The spinless Salpeter equation for a particle of mass 1 in an inverse power

In the continuum in three dimensions (ħ = c = 1), H = √(p² + 1) + V(r), with V = −0.2/r^(3/4). Bound the lowest level E for ℓ = 0, 1 and 3. Gaps are relative to the binding energy below 1.

Bounds are rounded outwards (lower ones down, upper ones up); those from the best φ have an extra margin of 10⁻⁸. Gaps and other percentages come from the printed numbers.

Two local substitutes for the root give lower bounds. One is Herbst's inequality, which in the sector ℓ is |p| ≥ C/r with C = 2Γ(ℓ/2 + 1)²/Γ(ℓ/2 + ½)². It's applied after √(p² + 1) ≥ s|p| + √(1 − s²) for any s in [0, 1]. The other uses that the square root is operator monotone: for any φ(r), 1 + p² ≥ M = 1 + φ′ + (2ℓ + 2)φ/r − φ², so H ≥ V + √M if M ≥ 0. From above, the root lies below each tangent (1 + p² + μ²)/(2μ), which gives a Schrödinger operator, and Ritz's method can take it exactly in momentum space. All bounds are proved in interval arithmetic. Brackets show the gap to the best bound on the other side.

For ℓ = 0, where the binding energy is about 0.0380 (uncertified):
- With C = 2/π and s = 0.29, V + 0.29C/r ≥ −0.02682, with its minimum at r ≈ 2.3, and the mass adds about 0.95703, so E ≥ 0.9302 (84%).
- φ = 0.5/r gives M = 0.25/r² + 1 and E ≥ 0.9064 (146%), tightest at r ≈ 1.4.
- φ = 0.09/r + 0.243r/(1 + r) gives M = 0.0819/r² + 1 + 0.68526/(1 + r) − 0.243r/(1 + r)² − 0.059049r²/(1 + r)² and E ≥ 0.96125 (2.0%), tightest at r ≈ 6.3.
- φ = 0.086/r + 0.255r/(1 + r) − 0.102r/(25 + r²) gives M = 0.078604/r² + 1 + 0.72114/(1 + r) − 0.255r/(1 + r)² − 0.065025r²/(1 + r)² − 0.288456/(25 + r²) + 0.05202r²/((1 + r)(25 + r²)) + 0.193596r²/(25 + r²)² and E ≥ 0.96154 (1.2%), tightest at r ≈ 1.1, 3.8 and 12.
- The best φ solves a Klein–Gordon problem: a validated node count shows 1 + p² ≥ max(0.961928 − V, 0)², so E ≥ 0.961928 (0.20%).
- The nonrelativistic tangent μ = 1 adds 1 to the level of p²/2 + V, at most −0.0371948, so E ≤ 0.962806 (2.3%).
- The tangent μ = 1.023 adds about 1.0002586 to the level of p²/2.046 + V, at most −0.0377058, so E ≤ 0.962553 (1.6%).
- The radial function e^(−0.22r) has ⟨V⟩ ≈ −0.0612097 and ⟨p²⟩ = 0.0484, so Jensen's inequality would put its kinetic term below 1.0239141. Its momentum density, ∝ p²/(p² + 0.0484)⁴, gives about 1.0232476, so E ≤ 0.962038 (0.29%).
- Polynomials of 4, 6 and 8 terms times e^(−0.4r) give E ≤ 0.9620258, 0.9620043 and 0.9620031 (1.5 s).
So 0.961928 ≤ E ≤ 0.9620031, a gap of 0.20%. The last Ritz step gained 1.6% of that.

For ℓ = 1, where the binding energy is about 0.0169 (uncertified):
- With C = π/2 and s = 0.17, V + 0.17C/r ≥ −0.00887, with its minimum at r ≈ 10, and the mass adds about 0.98544, so E ≥ 0.9765 (39%).
- φ = 1.5/r gives M = 2.25/r² + 1 and E ≥ 0.9752 (47%), tightest at r ≈ 8.6.
- φ = 0.26/r + 0.1698r/(5 + r) gives M = 0.7124/r² + 1 + 0.760704/(5 + r) − 0.1698r/(5 + r)² − 0.02883204r²/(5 + r)² and E ≥ 0.98298 (0.63%), tightest at r ≈ 8.4 and 28.
- φ = 0.249/r + 0.16915r/(5 + r) − 0.092e^(−0.5r) gives M = 0.684999/r² + 1 + 0.7615133/(5 + r) − 0.322184e^(−0.5r)/r + 0.046e^(−0.5r) − 0.16915r/(5 + r)² − 0.0286117225r²/(5 + r)² + 0.0311236r e^(−0.5r)/(5 + r) − 0.008464e^(−r) and E ≥ 0.983066 (0.12%), tightest at r ≈ 4.2, 11 and 24.
- The best φ gives E ≥ 0.98308523 (0.0050%).
- The nonrelativistic tangent μ = 1 adds 1 to the level of p²/2 + V, at most −0.016810630, so E ≤ 0.98318937 (0.62%).
- The tangent μ = 1.01 adds about 1.000049505 to the level of p²/2.02 + V, at most −0.016911290, so E ≤ 0.98313822 (0.31%).
- The radial function r e^(−0.14r) has ⟨V⟩ ≈ −0.026575672 and ⟨p²⟩ = 0.0196, so Jensen's inequality would put its kinetic term below 1.009752445. Its momentum density, ∝ p⁴/(p² + 0.0196)⁶, gives about 1.009694527, so E ≤ 0.98311886 (0.20%).
- Polynomials of 4, 6 and 8 terms times r e^(−0.2r) give E ≤ 0.9830861170, 0.9830860802 and 0.9830860769 (1.6 s).
So 0.98308523 ≤ E ≤ 0.9830860769, a gap of 0.0050%. The last Ritz step gained 0.39% of that.

For ℓ = 3, where the binding energy is about 0.00747 (uncertified):
- With C = 9π/8 and s = 0.11, V + 0.11C/r ≥ −0.002872, with its minimum at r ≈ 45, and the mass adds about 0.9939316, so E ≥ 0.99105 (20%).
- φ = 3.5/r gives M = 12.25/r² + 1 and E ≥ 0.99107 (20%), tightest at r ≈ 34.
- φ = 0.266/r + 0.10896r/(10 + r) gives M = 1.791244/r² + 1 + 0.92267328/(10 + r) − 0.10896r/(10 + r)² − 0.0118722816r²/(10 + r)² and E ≥ 0.9925263 (0.084%), tightest at r ≈ 20 and 48.
- φ = 0.256/r + 0.113r/(10 + r) − 0.301r/(2500 + r²) gives M = 1.726464/r² + 1 + 0.959144/(10 + r) − 0.113r/(10 + r)² − 0.012769r²/(10 + r)² − 2.554888/(2500 + r²) + 0.068026r²/((10 + r)(2500 + r²)) + 0.511399r²/(2500 + r²)² and E ≥ 0.9925315 (0.014%), tightest at r ≈ 28 and 59.
- The best φ gives E ≥ 0.992532554 (0.00029%).
- The nonrelativistic tangent μ = 1 adds 1 to the level of p²/2 + V, at most −0.0074526040, so E ≤ 0.992547396 (0.20%).
- The tangent μ = 1.0045 adds about 1.0000100796 to the level of p²/2.009 + V, at most −0.0074727080, so E ≤ 0.992537372 (0.064%).
- The radial function r³ e^(−0.095r) has ⟨V⟩ ≈ −0.0119574316 and ⟨p²⟩ = 0.009025, so Jensen's inequality would put its kinetic term below 1.0045023644. Its momentum density, ∝ p⁸/(p² + 0.009025)¹⁰, gives about 1.0044966836, so E ≤ 0.992539252 (0.090%).
- Polynomials of 4, 6 and 8 terms times r³ e^(−0.1r) give E ≤ 0.99253257642, 0.99253257549 and 0.99253257544 (1.6 s).
So 0.992532554 ≤ E ≤ 0.99253257544, a gap of 0.00029%. The last Ritz step gained 0.23% of that.

The step from ℓ = 0 to ℓ = 1 is therefore between 0.021082 and 0.021159.